A wire network of seven cells at flux 1/5 per square

· 1 · · ·
· 2 3 4 5
6 6 6 · ·
· 7 · · ·

Equal digits mark the unit squares of one cell, and thin wires follow the cells' outlines. With f = 1/5 flux quanta per square, bound the lowest eigenvalue λ of (−i d/ds − a)², where a is the vector potential along a wire and junctions are Kirchhoff. In a superconductor, λ sets the Little–Parks shift of Tc.

Bounds are rounded outwards (lower ones down, upper ones up). Percentages come from the printed bounds.

From the picture's lower left corner, the junctions are at A(1, 3), B(2, 3), C(3, 3), D(4, 3), E(1, 2), F(2, 2), G(3, 2), H(4, 2), I(1, 1), J(2, 1). A ring of length P whose flux is δ from an integer costs at least (2πδ/P)². Share out each wire's kinetic energy among rings:

cells enclosed | wires | P | flux | level | share | share×level ≥
1 | AB AB′ | 4 | 1/5 | π²/100 | 1/2 | 0.0493
2 | AB AE BF EF | 4 | 1/5 | π²/100 | 1/2 | 0.0493
6 | EF EI FG GJ IJ | 8 | 3/5 | π²/100 | 1/2 | 0.0493
7 | IJ IJ′ | 4 | 1/5 | π²/100 | 1/2 | 0.0493
3, 4 | BC BF CD DH FG GH | 6 | 2/5 | 4π²/225 | 1/2 | 0.0877
4, 5 | CD CG DH′ GH | 6 | 2/5 | 4π²/225 | 1/2 | 0.0877
1, 2, 3, 6, 7 | AB′ AE BC CG EI GJ IJ′ | 14 | 7/5 | 4π²/1225 | 1/2 | 0.0161

No wire's shares may exceed 1 in all, and each wire collects share×level from every ring through it. The phase θ is for later.

wire | cells beside it | ℓ | θ = 2πf∫x dy | share used | cost per probability
AB | 1, 2 | 1 | 0 | 1 | 0.0493 + 0.0493 = 0.0986
AB′ | 1 | 3 | −2π/5 | 1 | 0.0493 + 0.0161 = 0.0654
AE | 2 | 1 | −2π/5 | 1 | 0.0493 + 0.0161 = 0.0654
BC | 3 | 1 | 0 | 1 | 0.0877 + 0.0161 = 0.1038
BF | 2, 3 | 1 | −4π/5 | 1 | 0.0493 + 0.0877 = 0.1370
CD | 4 | 1 | 0 | 1 | 0.0877 + 0.0877 = 0.1754
CG | 3, 4 | 1 | −6π/5 | 1 | 0.0877 + 0.0161 = 0.1038
DH | 4, 5 | 1 | −8π/5 | 1/2 | 0.0877
DH′ | 5 | 3 | −2π | 1/2 | 0.0877
EF | 2, 6 | 1 | 0 | 1 | 0.0493 + 0.0493 = 0.0986
EI | 6 | 3 | 0 | 1 | 0.0493 + 0.0161 = 0.0654
FG | 3, 6 | 1 | 0 | 1 | 0.0493 + 0.0877 = 0.1370
GH | 4 | 1 | 0 | 1 | 0.0877 + 0.0877 = 0.1754
GJ | 6 | 2 | −6π/5 | 1 | 0.0493 + 0.0161 = 0.0654
IJ | 6, 7 | 1 | 0 | 1 | 0.0493 + 0.0493 = 0.0986
IJ′ | 7 | 3 | 2π/5 | 1 | 0.0493 + 0.0161 = 0.0654

The cheapest wire bounds the whole, so λ ≥ 0.0654, set by AB′, AE, EI, GJ and IJ′. From above, London's trial state has constant modulus. If its phase winds (0, 0, 0, 0, 0, 1, 0) times around the cells, its loop currents 2πj obey Kirchhoff's equations, with lengths as resistances and winding − flux as the source:

4j₁ − j₂ = −1/5
−j₁ + 4j₂ − j₃ − j₆ = −1/5
−j₂ + 4j₃ − j₄ − j₆ = −1/5
−j₃ + 4j₄ − j₅ = −1/5
−j₄ + 4j₅ = −1/5
−j₂ − j₃ + 8j₆ − j₇ = 1 − 3/5
−j₆ + 4j₇ = −1/5

Thus j ≈ (−0.07098, −0.08393, −0.08775, −0.09007, −0.07252, 0.02301, −0.04425), and Σj×(right side) ≈ 0.09910. Times 4π², over the total length 25, this gives λ ≤ 0.1565. The windings (0, 0, 0, 0, 0, 0, 0) give the next-lowest value, 0.3088.

Solving on each wire gives an exact count. The levels below k² number Σ⌊kℓ/π⌋ plus the negative pivots of the Hermitian matrix with diagonal Σ cot kℓ and off-diagonals −Σexp(iθ)/sin kℓ.

Here every kℓ is below π, so only the pivots count.

k | pivots, A to J | count
0.3599 | 5.85, 6.57, 6.75, 4.65, 3.97, 4.26, 5.58, 2.05, 3.18, 0.0011 | 0
0.36 | 5.85, 6.57, 6.74, 4.65, 3.97, 4.26, 5.58, 2.04, 3.18, −0.0012 | 1

The count gives 0.129528 ≤ λ ≤ 0.129600. The rings reach 50% of that upper bound, and London's exceeds it by 21%.

The three methods at this and other fields:

flux f | rings' bound, best shares | λ | London's bound | windings
1/16 | 0.0174 | 0.0298 to 0.0299 | 0.0302 | (0, 0, 0, 0, 0, 0, 0)
1/8 | 0.0568 | 0.100 to 0.101 | 0.110 | (0, 0, 0, 0, 0, 1, 0)
3/16 | 0.0663 | 0.122 to 0.123 | 0.143 | (0, 0, 0, 0, 0, 1, 0)
1/5 | 0.0654 | 0.129528 to 0.129600 | 0.157 | (0, 0, 0, 0, 0, 1, 0)
1/4 | 0.0625 | 0.163 to 0.164 | 0.236 | (0, 0, 0, 0, 0, 1, 0)
3/8 | 0.0986 | 0.254 to 0.255 | 0.411 | (0, 1, 0, 1, 0, 1, 0)
1/2 | 0.133 | 0.320 to 0.321 | 0.486 | (0, 1, 0, 1, 0, 2, 0)